Weighted clusters for the spin-1 bilinear-biquadratic model on the doubled tungsten carbide net, J = (1, 1), b = −2

Spins 1 sit on the infinite doubled tungsten carbide net (two copies, or layers, joined site by site). Its 3D cell has four sites (A1 to A4), and A3(−1,0,0) is A3 shifted by (−1,0,0) cells. Each cell's 14 bonds form two symmetry classes:
class 1, J₁ = 1: A1–A3, A1–A3(−1,0,0), A1–A3(0,1,0), A1–A3(0,0,1), A1–A3(−1,0,1), A1–A3(0,1,1), A2–A4, A2–A4(−1,0,0), A2–A4(0,1,0), A2–A4(0,0,1), A2–A4(−1,0,1), A2–A4(0,1,1) (in a layer, making separate nets)
class 2, J₂ = 1: A1–A2, A3–A4 (rungs, making dimers)
H = Σ J [Sᵢ·Sⱼ + b (Sᵢ·Sⱼ)²] counts each bond once, with b = −2 and ħ = 1. Bound the ground-state energy per site, e.

Bounds are rounded outwards (lower ones down, upper ones up), and a tiny safety margin can shift even round values. Gaps and percentages come from the printed numbers.

Let c₁, c₂ be the means of ⟨S·S⟩ over each class and q₁, q₂ those of ⟨(S·S)²⟩ over each class. Then e = 3c₁ + 0.5 c₂ − 6q₁ − q₂. One bond has S·S = −2, −1, 1 at total spin 0, 1, 2, with levels −10, −3, −1. Term by term, e ≥ −(7/2) × 10 = −35.0000.

Any state bounds e from above. These repeat a unit along the given cell vectors, perhaps with commuting or disjoint gates on top, so that interval arithmetic can evaluate them on the infinite lattice.
optimized unit | repeated by | e ≤
four unentangled spins | (1,0,0) (0,1,0) (0,0,1) | −17.5 + 10⁻⁶
one 8-site cluster | (1,1,−1) (1,0,0) (0,1,1) | −18.0183
one 10-site and one 2-site cluster joined by four 3-site gates | (1,1,−1) (1,0,1) (0,1,1) | −18.2417

For Anderson's cluster bound, spread one cell's total couplings, 12 for c₁, 2 for c₂, −24 for q₁ and −4 for q₂, over the matching terms in a cluster, to make an operator W. Averaged over its symmetry copies, ⟨W⟩ = 4e in the ground state, so e ≥ λ/4 for its lowest eigenvalue λ. The weights can be tuned, and other terms added with weights that cancel over equivalent places, since neither changes that average. These are six of 30 clusters tried with tuned weights, each the best trade-off of bound and simplicity in its size range, except V, picked as a weaker contrast:
I, a class-2 bond with one of its twelve neighbours: A1, A2, A3
II, a class-1 square with one of its 19 neighbours: A1, A3, A1(1,0,0), A3(0,0,1), A4
III, A1 with six of its seven neighbours: A1, A3(−1,0,0), A3(0,1,0), A3(−1,0,1), A3(0,1,1), A3(0,0,1), A2
IV, A1 with its seven neighbours: A1, A2, A3, A3(−1,0,0), A3(0,1,0), A3(0,0,1), A3(−1,0,1), A3(0,1,1)
V, a class-2 bond with six of its twelve neighbours: A1, A2, A3, A4, A3(−1,0,0), A3(0,1,0), A4(−1,0,0), A4(0,1,0)
VI, A1 with its seven neighbours and two further sites: A1, A2, A3, A3(−1,0,0), A3(0,1,0), A3(0,0,1), A3(−1,0,1), A3(0,1,1), A1(0,0,1), A1(0,0,−1)

The table has certified lower bounds on e, with the number of free weights in brackets. The gap is from a row's best bound to the best trial state's energy, relative to 8.9084, that state's depth below the infinite-temperature energy −28/3.
cluster | sites | bonds by class | equal weights | tuned weights | added pair terms | added four-site terms | gap | seconds
I | 3 | 1+1 | −31.4277 | none free | none free | not run | 148% | <0.1
II | 5 | 4+1 | −23.7176 | −23.5729 (2) | none free | none free | 60% | 0.1
III | 7 | 5+1 | −19.9852 | −19.9852 (4) | −19.9852 (14) | −19.9852 (45) | 20% | 0.1
IV | 8 | 6+1 | −19.6028 | none free | none free | none free | 15% | <0.1
V | 8 | 6+4 | −22.2175 | −21.3383 (2) | none free | none free | 35% | 0.4
VI | 10 | 12+1 | −20.7894 | −19.5658 (2) | −19.4782 (4) | not run | 14% | 9
On VI, tuned weights close 48% of the gap from −20.7894 and added pair terms 3.4%. The 7 sites of III beat the 8 of V by 1.3531.

Number the sites of IV from 1 to 8. Equal weights put 2 for c₁ on 1–3, 1–4, 1–5, 1–6, 1–7, 1–8; 2 for c₂ on 1–2; −4 for q₁ on 1–3, 1–4, 1–5, 1–6, 1–7, 1–8; −4 for q₂ on 1–2. For total Sᶻ = 4, 5, 6, 7, 8, W's lowest levels are −78.4109, −78.4109, −78.4109, −30.0000, −14.0000, and no other sector goes below the least of them. Interval Cholesky factorization proves W ≥ −78.4109, so e ≥ −19.6028.

The best lower bound is the table's entry for VI with added pair terms, whose certificate isn't printed. So −19.4782 ≤ e ≤ −18.2417, which is 0.7417 to 1.9782 below the unentangled state's −17.5.
uncertified mean | optimum of cluster VI | best trial state | difference × coefficient in e
c₁ | −1.0827 | −1.0112 | 0.2145
c₂ | −1.0976 | −1.0913 | 0.0032
q₁ | 2.2396 | 2.0778 | 0.9708
q₂ | 2.2435 | 2.1954 | 0.0481
The last column adds up to 1.2366, which differs from cluster VI's gap of 1.2365 owing to rounding.

Reusing cluster IV, without added terms, at other values of b gives these bounds, beside its uncertified means:
b | e ≥ | c₁ | c₂ | q₁ | q₂
−3.5 | −31.5177 | −1.04 | −1.04 | 2.27 | 2.27
−3 | −27.5394 | −1.05 | −1.05 | 2.27 | 2.27
−2.5 | −23.5669 | −1.06 | −1.06 | 2.27 | 2.27
−1.5 | −15.6512 | −1.09 | −1.09 | 2.25 | 2.25
−1 | −11.7202 | −1.11 | −1.11 | 2.24 | 2.24
0 | −4.0001 | −1.14 | −1.14 | 2.15 | 2.15
Used as a trial state at another b, the original ground state has energy e + (3q₁ + 0.5 q₂)(b + 2), which can't be below that row's bound. Since e ≤ −18.2417, b = 0 gives 3q₁ + 0.5 q₂ ≥ (−4.0001 + 18.2417)/2 ≥ 7.120 and b = −3.5 gives 3q₁ + 0.5 q₂ ≤ (−31.5177 + 18.2417)/(−1.5) ≤ 8.851.